A particle in a polyomino of 17 squares

A B C · · ·
D E F G · ·
H I J K L M
N O P Q · ·

A to Q are unit squares. Bound the lowest eigenvalue λ of the continuum −∇² in the lettered region, with ψ = 0 on its walls. Where is the coarse lower bound's slack?

Bounds are rounded outwards (lower ones down, upper ones up). Gaps come from the printed bounds.

Enlarging the region lowers λ, so the enclosing 6×4 box gives λ ≥ π²(1/36 + 1/16) ≥ 0.8910. Rounding it into a disc of the same area 17 also lowers it (Faber–Krahn), so λ ≥ 2.4048²π/17 ≥ 1.068. Along a wall-to-wall chord of length ℓ, the kinetic energy is at least π²/ℓ² per unit probability. Summed over the axis-parallel chords through a point, 1/ℓ² is 1/36 + 1/16 = 13/144 in H, I and J; 1/16 + 1/16 = 1/8 in D, E, F, N, O and P; 1/36 + 1/9 = 5/36 in K; 1/16 + 1/9 = 25/144 in A, B, C, G and Q; 1/36 + 1 = 37/36 in L and M. So λ ≥ 13π²/144 ≥ 0.8910.

The inscribed 3×4 rectangle ABCDEFHIJNOP gives λ ≤ 25π²/144 ≤ 1.714. A better trial state mixes the normalized ground states of two rectangles, each extended by zero: u₁ on ABCDEFHIJNOP (3×4, level 1.714) and u₂ on DEFGHIJKNOPQ (4×3, level 1.714). Where they overlap, (∫uᵢuⱼ, ∫∇uᵢ·∇uⱼ) is (0.794, 0.980) for u₁u₂. These are rounded to the safe side, and ψ = u₁ + u₂ has ∫ψ² ≥ 3.588 and ∫|∇ψ|² ≤ 5.388, so λ ≤ 1.502.

Hersch's method gives each shared edge its own number p, and adds p∫ψ² over that edge to the energy on one side and −p∫ψ² on the other, which changes nothing in total. Each square then separates into intervals with these Robin coefficients at their ends (∞ at walls), and λ is at least the lowest square's level. The table gives each interval's two coefficients and its ground state, with rounded constants and coordinates measured within the square, and adds up the exact levels, each rounded down.

square | x ends: ground state | y ends: ground state | level ≥
A | (∞, −0.74): sin(0.861x) | (−0.8, ∞): sin(0.759(1−y)) | 0.740 + 0.576 = 1.316
B | (0.74, 0.16): cos(0.879x − 0.70) | (−0.82, ∞): sin(0.722(1−y)) | 0.773 + 0.520 = 1.293
C | (−0.16, ∞): sin(1.46(1−x)) | (−1.26, ∞): sinh(0.907(1−y)) | 2.136 − 0.822 = 1.314
D | (∞, −0.75): sin(0.845x) | (−0.03, 0.8): cos(0.767y + 0.039) | 0.713 + 0.588 = 1.301
E | (0.75, 0.12): cos(0.858x − 0.72) | (−0.06, 0.82): cos(0.750y + 0.080) | 0.735 + 0.562 = 1.297
F | (−0.12, 1.09): cos(0.792x + 0.15) | (−0.15, 1.26): sin(0.815(1−y) + 0.57) | 0.627 + 0.663 = 1.290
G | (−1.09, ∞): sinh(0.524(1−x)) | (−0.41, ∞): sin(1.26(1−y)) | −0.275 + 1.575 = 1.300
H | (∞, −0.77): sin(0.812x) | (0.76, 0.03): cos(0.798y − 0.76) | 0.659 + 0.637 = 1.296
I | (0.77, 0.01): cos(0.787x − 0.77) | (0.76, 0.06): cos(0.820y − 0.75) | 0.619 + 0.672 = 1.291
J | (−0.01, 0.68): cos(0.734x + 0.014) | (0.73, 0.15): cos(0.869y − 0.70) | 0.538 + 0.755 = 1.293
K | (−0.68, 2.92): sin(0.381(1−x) + 0.13) | (0.92, 0.41): cos(1.07y − 0.71) | 0.145 + 1.152 = 1.297
L | (−2.92, 2.94): sinh(2.92(1−x) + 2.8) | (∞, ∞): sin(πy) | −8.527 + 9.869 = 1.342
M | (−2.94, ∞): sinh(2.92(1−x)) | (∞, ∞): sin(πy) | −8.545 + 9.869 = 1.324
N | (∞, −0.79): sin(0.777x) | (∞, −0.76): sin(0.828y) | 0.604 + 0.686 = 1.290
O | (0.79, −0.01): cos(0.779x − 0.79) | (∞, −0.76): sin(0.828y) | 0.607 + 0.686 = 1.293
P | (0.01, 0.62): cos(0.723x − 0.014) | (∞, −0.73): sin(0.876y) | 0.522 + 0.767 = 1.289
Q | (−0.62, ∞): sin(1.03(1−x)) | (∞, −0.92): sin(0.486y) | 1.057 + 0.236 = 1.293

Hence λ ≥ 1.289, set by P. Subdividing tightens this. Each row below uses the optimal p on its grid for the lower bound, and Rayleigh–Ritz with piecewise biquadratic functions for the upper one. Graded parts grow as 1:3:5:… from both ends.

parts per side | numbers p | functions | lower | upper | gap/upper | time
1 | 24 | 49 | 1.295 | 1.339 | 3.3% | 9 ms
2 equal | 116 | 233 | 1.310 | 1.335 | 1.9% | 30 ms
4 equal | 504 | 1009 | 1.321 | 1.333 | 0.90% | 60 ms
8 equal | 2096 | 4193 | 1.3267 | 1.3316 | 0.37% | 0.2 s
8 graded | 2096 | 4193 | 1.3286 | 1.3312 | 0.20% | 0.2 s
16 graded | 8544 | 17089 | 1.33038 | 1.33110 | 0.054% | 1.1 s

The certificate's 1.289 closes 84% of the gap between Faber–Krahn's 1.068 and the upper bound 1.33110.

With undivided squares, the best p makes all 17 levels equal, and their Lagrange multipliers act as probabilities. On the best trial state the 17 inequalities have a total slack of 1.33110 − 1.295 ≈ 0.036. The shares, uncertified, are:

square | multiplier | trial probability | slack
I | 18.3% | 19.4% | 0.4%
J | 18.2% | 18.2% | 2.1%
E | 16.8% | 17.1% | 1.5%
F | 13.9% | 13.0% | 52.5%
O | 4.3% | 4.6% | 0.1%
P | 4.5% | 4.5% | 0.5%
K | 5.3% | 4.5% | 21.1%
H | 4.1% | 4.5% | <0.1%
D | 4.0% | 4.2% | 0.1%
B | 3.5% | 3.4% | 0.8%
G | 2.2% | 1.9% | 10.2%
C | 1.8% | 1.6% | 7.3%
Q | 1.2% | 1.1% | 1.5%
N | 0.9% | 1.0% | <0.1%
A | 0.9% | 0.9% | <0.1%
L | 0.1% | 0.1% | 1.9%
M | <0.1% | <0.1% | <0.1%